Bounding an observable with 2-RDM conditions: one C=O bond and one C–C σ bond of propiolic acid with the three bonds at C3 each 16° out of plane

Propiolic acid (C₃H₂O₂, SMILES C#CC(=O)O, with its heavy atoms numbered from the left), with the three bonds at C3 each 16° out of plane. Bond lengths in Å: C2–C3 1.44; C3–O4 1.20. We keep 6 electrons in 6 atom-centred combinations of RHF/6-31G orbitals, and freeze the other 30. They are 1 = sp(C3→O4), 2 = sp(O4→C3), 3 = sp(C2→C3), 4 = sp(C3→C2), 5 = p(C3), 6 = p(O4).

H = Σ h_pq E_pq + ½ Σ (pq|rs)(E_pq E_rs − δ_qr E_ps), where E_pq = a_p†a_q + b_p†b_q, and a and b annihilate up and down electrons. Our bounds are for this finite model, defined by these rounded integrals, with h_pq = h_qp, (pq|rs) = (qp|rs) = (rs|pq) and all others zero. Repulsion integrals under 6 were replaced by their mean field. All energies are in millihartree.
h11 = −3085, h22 = −3630, h33 = −2352, h44 = −2956, h55 = −2725, h66 = −2957, h12 = −819, h13 = −84, h14 = −117, h15 = 31, h16 = −8, h23 = −66, h25 = −30, h26 = −22, h34 = −500, h35 = −56, h36 = 15, h45 = −13, h46 = −36, h56 = −161
(11|11) = 803, (11|22) = 609, (11|33) = 390, (11|44) = 656, (11|55) = 621, (11|66) = 465, (22|22) = 1127, (22|33) = 300, (22|44) = 435, (22|55) = 433, (22|66) = 809, (33|33) = 827, (33|44) = 528, (33|55) = 386, (33|66) = 268, (44|44) = 858, (44|55) = 628, (44|66) = 355, (55|55) = 641, (55|66) = 361, (66|66) = 792
(12|12) = 19, (13|13) = 7, (14|14) = 59, (15|15) = 72, (16|16) = 7, (24|24) = 7, (26|26) = 89, (34|34) = 13, (45|45) = 69
(11|12) = 47, (11|13) = 21, (11|14) = 16, (11|34) = −17, (11|35) = −12, (11|45) = 28, (22|12) = 23, (22|13) = 17, (22|14) = 22, (22|24) = −50, (22|25) = 21, (22|34) = −14, (22|35) = −8, (22|45) = 21, (33|13) = −36, (33|14) = 15, (33|15) = 21, (33|24) = 13, (33|26) = 7, (33|34) = 15, (33|35) = 27, (33|45) = 15, (33|46) = −6, (33|56) = −6, (44|12) = 8, (44|14) = 10, (44|15) = 16, (44|24) = 25, (44|34) = 9, (44|46) = −9, (44|56) = −11, (55|12) = 16, (55|13) = 13, (55|15) = −24, (55|24) = 11, (55|34) = −9, (55|35) = −11, (55|45) = −11, (55|56) = −6, (66|13) = 13, (66|14) = 19, (66|16) = 6, (66|24) = −33, (66|25) = 14, (66|34) = −10, (66|45) = 17
(12|14) = 6, (12|56) = 6, (13|15) = −6, (14|15) = 11, (14|24) = −6, (14|26) = 6, (14|45) = 10, (15|16) = 11, (15|26) = 22, (15|35) = 6, (15|45) = 30, (16|26) = 8, (26|45) = 7

We want two-sided bounds on A = s5, the probability that p(C3) is singly occupied, in the lowest singlet. Which conditions matter for it? The variational 2-RDM (two-electron reduced density matrix) lower bound, or bootstrap, is a semidefinite program. Its unknowns are the one- and two-body moments (expectation values), and it minimizes ⟨H⟩ under conditions that the true state meets. The moments that it finds, the minimizer, need not be those of any state. They can be taken real, and averaged over spin rotations. We start with the sum rules ⟨N⟩ = 6, ⟨E_pq N⟩ = 6⟨E_pq⟩ and ⟨S²⟩ = 0, and with ⟨O†O⟩ ≥ 0 for every O that removes two electrons (the P condition), adds two (Q) or moves one (G). To bound A, we minimize ⟨A⟩ or ⟨−A⟩ instead, with the ceiling ⟨H⟩ ≤ −13229.35, which is just above the energy of the trial state. At each step we try further conditions, going on to larger ones, up to a limit, if none gains much. We shortlist them by their results, and from that list keep the cheapest that narrows the range at least half as much as the best. Tables also give the gain in the energy bound.

For orbital 1, say, α1 = a1†a1, β1 = b1†b1, α1′ = 1 − α1, n1 = E11, m1 = 2 − n1, q1 = n1 − 1, S1 is its spin, and s1 projects on single occupation. A configuration lists the number of electrons in each orbital. We compare with a trial state, here the lowest singlet eigenvector, at −13229.358. Its main configurations, with their weights rounded down, are 111111 18.2%, 021111 13.0%, 111102 9.8%, 112011 7.4%, 110211 6.1%, 022011 4.9%. Numbers are computed in floating point unless they are called proved. Proved bounds are rounded outwards. Unproved energies and gains can be off by 1 in their last digit, as we round them so that they add up. Working uses the printed numbers, an expectation value given without working uses the unrounded moments, and a 0 may be a small number rounded.

The trial state has ⟨A⟩ = 0.6182. Adding λA to H, made Hermitian, would change its energy by λ⟨A⟩ − ½χλ² to second order, with χ = 0.741 per hartree. So actual states with a small extra energy g can shift ⟨A⟩ by about √(2χg). P, Q and G bound the energy by −13234.183, which is g = 4.833 below the ceiling, and that suggests a range of ±0.0846. Diagonalizing H + λA for all λ shows that actual singlet states within that g shift it by −0.0866 and +0.0820 at most.

Step 1. The range is 0.5330 to 0.7068, a width of 0.1738. We always look at the end that is further from the trial state's value. Here that is the upper end, the minimizer of ⟨−A⟩. We show a few of the moments, rounded, in units of 10⁻⁵. We mostly pick ones that differ a lot from the trial state's, or that A or a test below depends on.
moment | meaning | trial state | minimizer
q6 | excess electrons in p(O4) | 24663 | 17174
s5 | p(C3) singly occupied | 61817 | 70677
s6 | p(O4) singly occupied | 61948 | 70849
E41 | an electron from sp(C3→O4) to sp(C3→C2) | −1184 | −906
E65n6 | an electron from p(C3) to p(O4), times electrons in p(O4) | 61032 | 56131
E15E61 | electrons from p(C3) to sp(C3→O4) and from sp(C3→O4) to p(O4) | −35778 | −33718
E25E62 | electrons from p(C3) to sp(O4→C3) and from sp(O4→C3) to p(O4) | −53558 | −50959
Against the trial state, the minimizer changes the terms of H that move no electrons by −25.62. Among the others, it saves most on moving an electron from sp(C3→O4) to sp(C3→C2) (−1.01), then an electron from sp(C2→C3) to p(C3) (−0.75), then two electrons from sp(C3→O4) and p(C3) to sp(O4→C3) and p(O4) (−0.52).

In the first two steps we search separately for broken equations ⟨[H, E_pq]⟩ = 0, and may reserve a numbered test for one of them, even if other kinds of test promise more. To find the other numbered tests, we scan thousands of simple inequalities at the minimizer, and pick a few that it breaks, favouring short ones with a large estimated gain.

(1) An eigenstate's energy doesn't change to first order when p(C3) is rotated into p(O4), so ⟨[H, E65]⟩ = 0. We write out the commutator's largest terms, with the moments as plain numbers, and add the others last.
⟨[H, E65]⟩ = ⟨−683 E65 + 431 E65n6 + 280 E65m5 + 376 E65q2 + 89 E25E62 − 186.5 q5 + 186.5 q6 + …⟩ = −683(0.8481) + 431(0.56131) + 280(0.56087) + 376(0.18996) + 89(−0.50959) − 186.5(−0.17312) + 186.5(0.17174) + 56.453 ≈ −33.443, which is impossible.

Erdahl's T1 condition is ⟨O†O + OO†⟩ ≥ 0 for any sum O of products of three annihilators. The three-body terms cancel.
(2) This tests the amplitude for moving an electron from p(C3) to p(O4) with the T1 operators u = a1a2a5 and v = a1a2a6, writing (u,v) for ⟨u†v + vu†⟩.
(u,u) = ⟨α1α2α5 + α1′α2′α5′⟩ = ⟨1 − α1 − α2 − α5 + α1α2 + α1α5 + α2α5⟩ = 100000 − 38871 − 61158 − 41344 + 166 + 15441 + 25775 = 9
(v,v) = ⟨α1α2α6 + α1′α2′α6′⟩ = ⟨1 − α1 − α2 − α6 + α1α2 + α1α6 + α2α6⟩ = 100000 − 38871 − 61158 − 58587 + 166 + 23246 + 35190 = −14, which is already impossible
(u,v) = ⟨−a6†a5 + a6†a5α1 + a6†a5α2⟩ = −42405 + 16539 + 25794 = −72
For O = u + v, (O,O) = 9 + (−14) + 2(−72) = −149, which is impossible. The trial state gives 33.

T2 is like T1, but for products of a creator followed by two annihilators. T2′ extends T2 by letting each of its two squares add its own single annihilators, on any of the same orbitals, to O. Three sets in braces give the orbitals for each of O's three factors. Doublet or quartet limits O to that spin. The Brillouin conditions are ⟨[H, E_pq]⟩ = 0, which holds in any eigenstate.
A condition's cost is its number of Lagrange multipliers: one for an equation or inequality, and r(r + 1)/2 for each spin block with r rows, which makes 2034 for P, Q and G.
To search for good orbitals for a type of condition, we estimate the gains of many choices for the end that we look at, solve with up to three of the most promising, and list the best for that end. Other candidates may just take the orbitals of a numbered test. In all we solve with 12 conditions, and list 8.
condition | cost | energy gain | least ⟨A⟩ | greatest ⟨A⟩ | width
(1) alone | 1 | 0.000 | 0.5413 | 0.7003 | 0.1590
(2) alone | 1 | 0.173 | 0.5347 | 0.7056 | 0.1709
(2) with any coefficients | 3 | 0.173 | 0.5349 | 0.7056 | 0.1707
Brillouin conditions | 15 | 0.000 | 0.5449 | 0.6974 | 0.1525
quartet T1 | 210 | 0.815 | 0.5434 | 0.7010 | 0.1576
T2 on {4,5,6}†{3,4}{3,5} | 276 | 0.303 | 0.5361 | 0.7035 | 0.1674
T2′ on {3,4,5,6}†{3}{3,4,5} | 442 | 0.361 | 0.5362 | 0.7030 | 0.1668
quartet T2 on {1,2,3,4,6}†{3,5,6}{4,5,6} | 465 | 1.223 | 0.5462 | 0.6956 | 0.1494
The Brillouin conditions close 0% of the energy gap, and 12% of the range. We keep (1) alone.

Step 2. We look at the upper end, the minimizer of ⟨−A⟩.
moment | meaning | trial state | minimizer
s5 | p(C3) singly occupied | 61817 | 70032
s6 | p(O4) singly occupied | 61948 | 70208
S3·S4 | spin correlation of sp(C2→C3) and sp(C3→C2) | −42721 | −43223
S3·S5 | spin correlation of sp(C2→C3) and p(C3) | −1694 | −2658
E41 | an electron from sp(C3→O4) to sp(C3→C2) | −1184 | −860

(3) X = α3 + α4 + α5 − 1 takes integer values, so X(X − 1) ≥ 0.
⟨½X(X − 1)⟩ = ⟨1 − α3 − α4 − α5 + α3α4 + α3α5 + α4α5⟩ = 100000 − 51189 − 48856 − 39900 + 128 + 19861 + 19938 = −18, which is impossible. The trial state gives 28.1.

Braces limit O to some orbitals. We can ask that a few orbitals have a positive reduced density matrix, with only the electron numbers and spins that the other orbitals can complete. Its higher moments are new unknowns, shared with any other condition on those orbitals. A triangle inequality says that the probabilities of an occupation pattern on three spin orbitals and of its opposite have a nonnegative sum. The stability condition is ⟨[O†, [H, O]]⟩ ≥ 0 for every combination O of the E_pq, which keeps N and S and so can't lower the energy.
We solve with 16 conditions, and list 8.
condition | cost | energy gain | least ⟨A⟩ | greatest ⟨A⟩ | width
Brillouin conditions | 15 | 0.000 | 0.5449 | 0.6974 | 0.1525
density matrix of {3,4,5} | 105 | 0.481 | 0.5468 | 0.6957 | 0.1489
quartet T2 on {3,4,5,6} | 300 | 1.042 | 0.5509 | 0.6915 | 0.1406
all triangle inequalities | 440 | 0.025 | 0.5416 | 0.7000 | 0.1584
T2′ on {3,4,6} | 606 | 0.415 | 0.5457 | 0.6967 | 0.1510
stability condition | 666 | 0.000 | 0.5413 | 0.7003 | 0.1590
T2 on {3,4,6}†{4,5}{3,5,6} | 681 | 0.803 | 0.5474 | 0.6933 | 0.1459
T1 on {2,6}{1,4,5}{2,3,5,6} | 686 | 1.684 | 0.5569 | 0.6811 | 0.1242
We keep quartet T2 on {3,4,5,6}.

Step 3. We look at the upper end, the minimizer of ⟨−A⟩. The unit is now 10⁻⁴.
moment | meaning | trial state | minimizer
s5 | p(C3) singly occupied | 6182 | 6915
s6 | p(O4) singly occupied | 6195 | 6934
S5·S6 | spin correlation of p(C3) and p(O4) | −4595 | −5145
E31 | an electron from sp(C3→O4) to sp(C2→C3) | 66 | 136
E34E53 | electrons from sp(C3→C2) to sp(C2→C3) and from sp(C2→C3) to p(C3) | 208 | 293

(4) This tests the amplitude for moving two electrons from sp(C3→O4) and sp(O4→C3) to p(C3) and p(O4) with the T1 operators u = a1a2a3, v = a3a4a6 and w = a3a5a6.
(u,u) = ⟨α1α2α3 + α1′α2′α3′⟩ = ⟨1 − α1 − α2 − α3 + α1α2 + α1α3 + α2α3⟩ = 14
(v,v) = ⟨α3α4α6 + α3′α4′α6′⟩ = ⟨1 − α3 − α4 − α6 + α3α4 + α3α6 + α4α6⟩ = 2
(w,w) = ⟨α3α5α6 + α3′α5′α6′⟩ = ⟨1 − α3 − α5 − α6 + α3α5 + α3α6 + α5α6⟩ = 13
(u,v) = ⟨a4†a6†a2a1⟩ = −3
(u,w) = ⟨a5†a6†a2a1⟩ = −14
(v,w) = ⟨−a5†a4 + a5†a4α3 + a5†a4α6⟩ = −1
For O = u + v + w, (O,O) = 14 + 2 + 13 + 2(−3) + 2(−14) + 2(−1) = −7, which is impossible. The trial state gives 3.3.

We solve with 20 conditions, and list 9.
condition | cost | energy gain | least ⟨A⟩ | greatest ⟨A⟩ | width
Brillouin conditions | 15 | 0.027 | 0.5542 | 0.6888 | 0.1346
T2′ on {1,2} | 81 | 0.000 | 0.5509 | 0.6915 | 0.1406
T1 on {3}{2,6}{1,4,5} | 99 | 0.096 | 0.5515 | 0.6908 | 0.1393
T2 on {1,2,5} | 423 | 0.013 | 0.5512 | 0.6908 | 0.1396
T2′ on {1,2,5} | 606 | 0.018 | 0.5514 | 0.6907 | 0.1393
T2′ on {1,2,3}†{2,6}{1,5,6} | 1066 | 0.237 | 0.5525 | 0.6874 | 0.1349
T2 on {1,2,3,4,5,6}†{1,2}{1,5} | 1074 | 0.305 | 0.5534 | 0.6874 | 0.1340
T2 on {1,2,3,4,5,6}†{1,6}{2,5,6} | 2676 | 0.640 | 0.5573 | 0.6824 | 0.1251
all of T1 | 2695 | 2.861 | 0.5860 | 0.6535 | 0.0675
We keep all of T1.

Step 4. We look at the upper end, the minimizer of ⟨−A⟩.
moment | meaning | trial state | minimizer
s5 | p(C3) singly occupied | 6182 | 6535
s6 | p(O4) singly occupied | 6195 | 6551
S5·S6 | spin correlation of p(C3) and p(O4) | −4595 | −4857
E53 | an electron from sp(C2→C3) to p(C3) | 186 | 217
E54 | an electron from sp(C3→C2) to p(C3) | −218 | −235

Three-positivity is ⟨O†O⟩ ≥ 0 for every O with terms of degree one and three, with the three-body moments as new unknowns.
We solve with 13 conditions, and list 8.
condition | cost | energy gain | least ⟨A⟩ | greatest ⟨A⟩ | width
Brillouin conditions | 15 | 0.000 | 0.5873 | 0.6522 | 0.0649
stability condition | 666 | 0.000 | 0.5860 | 0.6535 | 0.0675
density matrix of {2,4,5,6} | 860 | 0.219 | 0.5889 | 0.6481 | 0.0592
three-positivity on {1,2,3} | 1094 | 0.000 | 0.5860 | 0.6535 | 0.0675
quartet T2 on {1,3,4,5,6}†{1,3,4,5}{2,3,4,5} | 1275 | 0.009 | 0.5860 | 0.6532 | 0.0672
T2′ on {1,2,5,6} | 2928 | 0.000 | 0.5860 | 0.6534 | 0.0674
T2 on {2,4,5,6}†{1,5,6}{2,4,5,6} | 3906 | 0.000 | 0.5860 | 0.6532 | 0.0672
T2 on {2,4,5,6}†{1,2,3,5}{1,2,3,4,5,6} | 9852 | 0.055 | 0.5864 | 0.6517 | 0.0653
We keep the density matrix of {2,4,5,6}.

For comparison, we add whole conditions to P, Q and G in place of ours.
condition | cost | energy gap | width | width with the Brillouin conditions too
all of T1 | 2695 | 0.922 | 0.0742 | 0.0649
all of T2′ | 30201 | 0.079 | 0.0227 | 0.0199

For the conditions that we kept, the Lagrange multipliers write A and −A as constants plus terms with nonnegative expectation values (sum-of-squares certificates, too long to print). Rounding them and the trial state, checking in exact arithmetic and rounding the result outwards proves 0.5889 ≤ ⟨A⟩ ≤ 0.6482.